A pseudospin-9/2 Bose gas with collision energies 3, 8, 4, 0, 9: bounds for all particle numbers

N bosons share the 10 states of a pseudospin f = 9/2, such as the lowest Landau level of a sphere with 9 vortices. With n_F the number of pairs of total spin F = 1, 3, 5, 7, 9,
H = 3 n₁ + 8 n₃ + 4 n₅ + 9 n₉.
Bound the ground-state energy E_N for every N, and the energy per pair e = lim 2E_N/N².

Bounds are rounded outwards (lower ones down, upper ones up), and the certificate's constant and x_F terms down. Gaps and percentages come from the printed numbers.

The energy per pair is linear in the fractions x_F of pairs with each F, and any condensate bounds it from above. In one Zeeman state the x_F are squared Clebsch–Gordan coefficients, and the energies are about 9 for |9/2⟩, 4.765 for |7/2⟩, 5.104 for |5/2⟩, 6.004 for |3/2⟩ and 5.454 for |1/2⟩. The lowest has x = (0, 0, 0, 8/17, 9/17). Among all superpositions of two Zeeman states, the following have the two lowest interior minima. The state √p |7/2⟩ + √(1 − p) |−5/2⟩ has at most (81/17) p² + (1128/221) (1 − p)² + 6.0848 p(1 − p), which is at most 3.981 at p = 0.545. The state √p |7/2⟩ + √(1 − p) |−7/2⟩ has at most (81/17) p² + (81/17) (1 − p)² + 6.5934 p(1 − p), which is at most 4.031 at p = 1/2. Varying all 10 amplitudes gives e ≤ 3.843, with x ≈ (0.105, 0.042, 0.219, 0.377, 0.257).

For k = 1, …, 9, the rank-k multipole's square, N + 2 Σ R_k(F) n_F with the 6j symbol R_k(F) = 10{9/2 9/2 F; 9/2 9/2 k}, isn't negative. So G_k = Σ R_k(F) x_F ≥ −1/(N − 1), which tends to 0. Minimizing over the x_F under such conditions bounds e from below. Start from e ≥ 0 at x₇ = 1, and each time impose the violated one that gains most. Bounds come from the unrounded minima.
1. G₃ = (−4550 x₁ + 555 x₃ + 2709 x₅ − 1568 x₇ + 1764 x₉)/6006 is −0.261 there. Imposing G₃ ≥ 0 gives e ≥ 1.466, at x₅ = 224/611 and x₇ = 387/611. In its place, G₂ (which was −0.48) would give 1.066.
2. G₂ = (58 x₁ + 23 x₃ − 19 x₅ − 32 x₇ + 36 x₉)/66 is −0.413 there. Imposing G₂ ≥ 0 gives e ≥ 3.057, at x₁ ≈ 0.275, x₅ ≈ 0.558 and x₇ ≈ 0.167. In its place, G₁ (which was −0.061) would give 1.795.
3. G₁ = (−95 x₁ − 75 x₃ − 39 x₅ + 13 x₇ + 81 x₉)/99 is −0.462 there. Imposing G₁ ≥ 0 gives e ≥ 3.651, at x₁ ≈ 0.136, x₅ ≈ 0.277, x₇ ≈ 0.350 and x₉ ≈ 0.237. In its place, G₅ (which was −0.26) would give 3.651.
All 9 now hold. As Σ x_F = 1,
3 x₁ + 8 x₃ + 4 x₅ + 9 x₉ ≥ 3.6511 + 5.153 G₃ + 5.104 G₂ + 1.285 G₁ + 3.0675 x₃,
so for every N, 3.6511 N(N − 1) − 11.542 N ≤ 2E_N ≤ 3.843 N(N − 1). This certificate is rounded.

Unrounded, the best condensate has, for k ≤ 8, G₁ ≈ 0.041, G₂ ≈ 0.0015, G₃ ≈ 0.00018, G₄ ≈ 0.17, G₅ ≈ 0.067, G₆ ≈ 0.15, G₇ ≈ 0.14, G₈ ≈ 0.033. With its energy rounded up to 3.843, the excess of 0.1919 over 3.6511 comes from the certificate's terms (multiplier times value in the unrounded state), led by 3.0675·0.0423 for x₃ (68%), 1.285·0.0409 for G₁ (27%) and 5.104·0.00147 for G₂ (4%). The other 1% is rounding and smaller terms.

Any q of the bosons have at least the q-particle ground energy, so that energy per pair also bounds e. It can be taken for the plain H, or after subtracting the best multiples of the G_k.
q | levels | e ≥, plain | e ≥, with G_k | gap | time
2 | 5 | 0.000 | 3.651 | 15% | 1 ms
3 | 15 | 1.660 | 3.651 | 15% | 0.1 s
4 | 43 | 2.143 | 3.651 | 15% | 0.4 s
6 | 227 | 2.776 | 3.662 | 15% | 1 s
8 | 910 | 3.092 | 3.678 | 13% | 4 s
Gaps are shares of 56/11 − 3.843, the gain over the mean pair energy. So 3.678 ≤ e ≤ 3.843, with the lower bound from the row q = 8, whose own certificate isn't printed. With the energy capped at that upper bound, the linear program proves that the optimal condensate has 0.091 ≤ x₁ ≤ 0.143 and a spin per boson, √(24.75 G₁), of at most 1.93.

At finite N, the bounds on E_N are:
N | ≥ (same certificate) | ≥ (linear program at this N) | ≤ (diagonalization) | ≤ (condensate)
5 | 7.6 | 9.5 | 24.7 | 38.5
6 | 20.1 | 20.6 | 41.7 | 57.7
8 | 56.0 | 56.0 | 86.6 | 107.7
9 | 79.5 | 79.5 | 114.8 | 138.4
12 | 171.7 | 171.7 | 222.7 | 253.7